Random pinning in a harmonic striped square lattice: the zero-point energy

Atoms of mass 1 (A) and 1/2 (B) on the infinite striped square lattice (rows of A sites alternate with rows of B sites) have one displacement x each. An A site (1/2 of all) has 2 AA bonds and 2 AB bonds, and a B site has 2 AB bonds and 2 BB bonds. A bond costs ½K(x_i − x_j)², with K = 1 (AA), 1 (AB) and 3 (BB), and each site has a tether 2x². Independently, with probability 1/2, each tether is removed.
Bound the quantum ground-state energy per atom, e, with ħ = 1.

Bounds and ranges, including those in percent, are rounded outwards (lower ends down, upper ends up). Gaps and other percentages come from the printed bounds.

Let ξ = 1 or 0 be the factor on a tether's stiffness, so that ξ_k = ⟨ξᵏ⟩ = 1/2 for every k ≥ 1. With D the force-constant matrix in mass-weighted coordinates, e = ½ tr √D per atom. This is 1.903070 to 1.903071 if every ξ = 1, and 1.428576 to 1.428681 if every ξ = 0. It is jointly concave in the ξ's and, as a trace norm, jointly convex in their square roots. By Jensen's inequality, the uniform crystal with ξ = 1/2 gives e ≤ 1.690, and that with ξ = 1/4 = ⟨√ξ⟩² gives e ≥ 1.568. Raising one ξ lowers D^(−1/2), and with it the slope of e in any other, so e is also concave in the probability. Two pure domains thus give e ≥ 1/2 × 1.903070 + 1/2 × 1.428576 ≥ 1.665.

At most μ₀ = 1 mode per atom can have ω > 0. The moments μ_k = tr Dᵏ per atom are sums over closed walks on the atoms. Staying has the weight (4 + 4ξ)/m on A and (8 + 4ξ)/m on B, and stepping along a bond −K/m. Using one tether j times brings a factor ξ_j:
μ₁ = 10 + 6ξ₁ = 13
μ₂ = 177 + 144ξ₁ + 40ξ₂ = 269
μ₃ = 3940 + 4116ξ₁ + 1632ξ₂ + 288ξ₃ = 6958
μ₄ = 95579 + 124608ξ₁ + 59840ξ₂ + 4896ξ₁² + 16896ξ₃ + 2176ξ₄ = 198563

Now 2e sums ω over the modes, and μ_k sums ω²ᵏ. By Hölder's inequality, e ≤ ½√(μ₀μ₁) ≤ 1.8028 and e ≥ ½√(μ₁³/μ₂) ≥ 1.4289. Polynomials that are nonnegative for ω ≥ 0 and have no odd power beyond ω, summed over the modes, do better:
(ω − 3)²(ω − 5)²(ω² + 16ω + 79) = ω⁶ − 83ω⁴ + 3811ω² − 15360ω + 17775 ≥ 0, so 30720e ≤ 17775μ₀ + 3811μ₁ − 83μ₂ + μ₃, or e ≤ 1.6911.
ω(ω − 3)²(ω − 6)²(11ω³ + 198ω² + 1251ω + 2916) = 11ω⁸ − 1026ω⁶ + 33291ω⁴ − 539460ω² + 944784ω ≥ 0, so 1889568e ≥ 539460μ₁ − 33291μ₂ + 1026μ₃ − 11μ₄, or e ≥ 1.5942.

Such polynomials with n double roots need the moments up to μ_2n, and the best roots are Gauss nodes. The moments are exact, from an expansion in the fluctuations of ξ with the listed number of terms.
n | μ_2n/μ_(2n−1) | terms | e ≥ | e ≤ | gap/upper bound | seconds from n − 1 to n
2 | 28.5 | 44 | 1.614 | 1.687 | 4.3% | 0.002
3 | 30.8 | 140 | 1.6503 | 1.6749 | 1.5% | 0.002
4 | 31.8 | 420 | 1.6622 | 1.6718 | 0.57% | 0.003
5 | 32.3 | 1220 | 1.6674 | 1.6711 | 0.22% | 0.005
6 | 32.8 | 3464 | 1.66927 | 1.67080 | 0.092% | 0.01
8 | 33.3 | 26740 | 1.67035 | 1.67068 | 0.020% | 0.1
10 | 33.7 | 199364 | 1.670580 | 1.670654 | 0.0044% | 1
12 | 33.9 | 1455714 | 1.670633 | 1.670651 | 0.0011% | 15
13 | 34.0 | 3911632 | 1.670641 | 1.670651 | 0.00060% | 41
In all, 1.670641 ≤ e ≤ 1.670651.

The random mixture lies 0.286% to 0.290% above two pure domains. At other probabilities, with n = 12:
probability | μ₁ | μ₂ | e ≥ | e ≤ | excess over domains
0.1 | 15.4 | 342.6 | 1.857079 | 1.857080 | 0.077% to 0.079%
0.25 | 14.5 | 315 | 1.787663 | 1.787666 | 0.178% to 0.181%
0.75 | 11.5 | 223 | 1.551382 | 1.551500 | 0.26% to 0.28%
0.9 | 10.6 | 195.4 | 1.47811 | 1.47853 | 0.13% to 0.17%